An electron in a hard sphere with a magnetic field

In atomic units and without spin, H = ½(p + A)², with A = 5(−y, x, 0), in the continuum ball r < 1, with ψ = 0 at its wall. Enclose E, the lowest level with L_z = −2 and odd parity in z. Levels are counted within that sector.

Bounds are rounded outwards (lower ones and floors down, upper ones up). Gaps come from the printed numbers.

Split off U = 12.5(x² + y²), which is at least 0 in the ball. The rest, including 5L_z, separates, and local energies bound its first levels:
level | orbital | at least
1 | 4f | 14.41
2 | 6h | 33.76
3 | 5f | 44.25

Try f = r³(1 − r)Y(3, −2), where Y(ℓ, m) are normalized spherical harmonics with Condon–Shortley signs.
  (x² + y²)Y(3, −2) = r²[(2/3)Y(3, −2) − (2√11/33)Y(5, −2)], and ⟨r²⟩ = 15/26.
With ⟨½p²⟩ = 55/2, E ≤ 27.5 − 10 + 125/26 ≤ 22.31, and the variance is 415.1. Temple's bound E ≥ ⟨H⟩ − variance/(ρ − ⟨H⟩) needs a floor ρ under level 2 but above ⟨H⟩, and 33.76 is one.

To raise it, replace U by sU, so that every level rises with s. A floor ρ for one level then stays valid at larger s. There, each negative root of (H − ρ)v = μ(H − ρ)²v in a basis gives a floor ρ + 1/μ for one of the levels below (Lehmann). With 56 polynomials, and each s chosen beforehand from their Ritz values:
s | floor used | new floors, from level 1 | seconds, given the matrices
1 | 44.25 for level 3 | 18.32, 37.58 | 0.003
With ρ = 37.58 as the floor for level 2, the single function f gives E ≥ 22.308 − 415.1/15.27 ≥ −5. Four orthogonal functions, each normalized, do better:
function | row of H | row of H² | coefficient
r³(1 − r)Y(3, −2) | 22.308, 12.879, −1.513, 0 | 912.747, 2077.777, −117.708, −65.863 | 50
r³(1 − r)(r − 3/4)Y(3, −2) | 12.879, 61.333, −0.787, −1.193 | 2077.777, 7994.510, −144.670, −268.235 | −13
r⁵(1 − r)Y(5, −2) | −1.513, −0.787, 47.218, 25.797 | −117.708, −144.670, 4003.010, 8112.428 | 3
r⁵(1 − r)(r − 13/16)Y(5, −2) | 0, −1.193, 25.797, 109.372 | −65.863, −268.235, 8112.428, 27689.253 | −1
That mixture has ⟨H⟩ ≈ 49348.597/2679 ≈ 18.4205, ⟨H²⟩ ≈ 922455.415/2679 ≈ 344.3283 and variance 5.013, so 18.15 ≤ E ≤ 18.43.

Lehmann's lower bound is Temple's for the best mixture. Here it and Ritz's upper bound use polynomials in r, x, y and z that vanish at the wall, and Δ ≈ 19.3 is the distance to level 2.
degree | functions | Lehmann from 33.76 | Lehmann from 37.58 | Ritz | gap/Δ | seconds, given the matrices
4 | 1 | −14 | −5 | 23 | 1.5 | 0.004
5 | 2 | 18.06 | 18.15 | 18.45 | 0.016 | 0.004
6 | 4 | 18.19 | 18.24 | 18.38 | 0.0073 | 0.004
7 | 6 | 18.314 | 18.3208 | 18.3285 | 4.0e-4 | 0.003
8 | 9 | 18.3256 | 18.32652 | 18.32724 | 3.7e-5 | 0.003
10 | 16 | 18.3270347 | 18.3270355 | 18.3270379 | 1.2e-7 | 0.003

The best function has ⟨x² + y²⟩ ≈ 0.302 (f has 0.385), and its largest weights are 0.9957 on Y(3, −2), 0.0042 on Y(5, −2) and 5.9e-6 on Y(7, −2) (uncertified).

Scaling the applied field:
factor | steps in s | level 2's floor before | after | lower | upper
0.1 | 0 | 42.76 | 42.76 | 23.4561 | 23.4562
0.3 | 0 | 40.76 | 40.76 | 21.7795 | 21.7796
0.7 | 0 | 36.76 | 36.76 | 19.3683 | 19.3684
1 | 1 | 33.76 | 37.58 | 18.3270 | 18.3271
1.3 | 1 | 30.76 | 37.10 | 17.8630 | 17.8631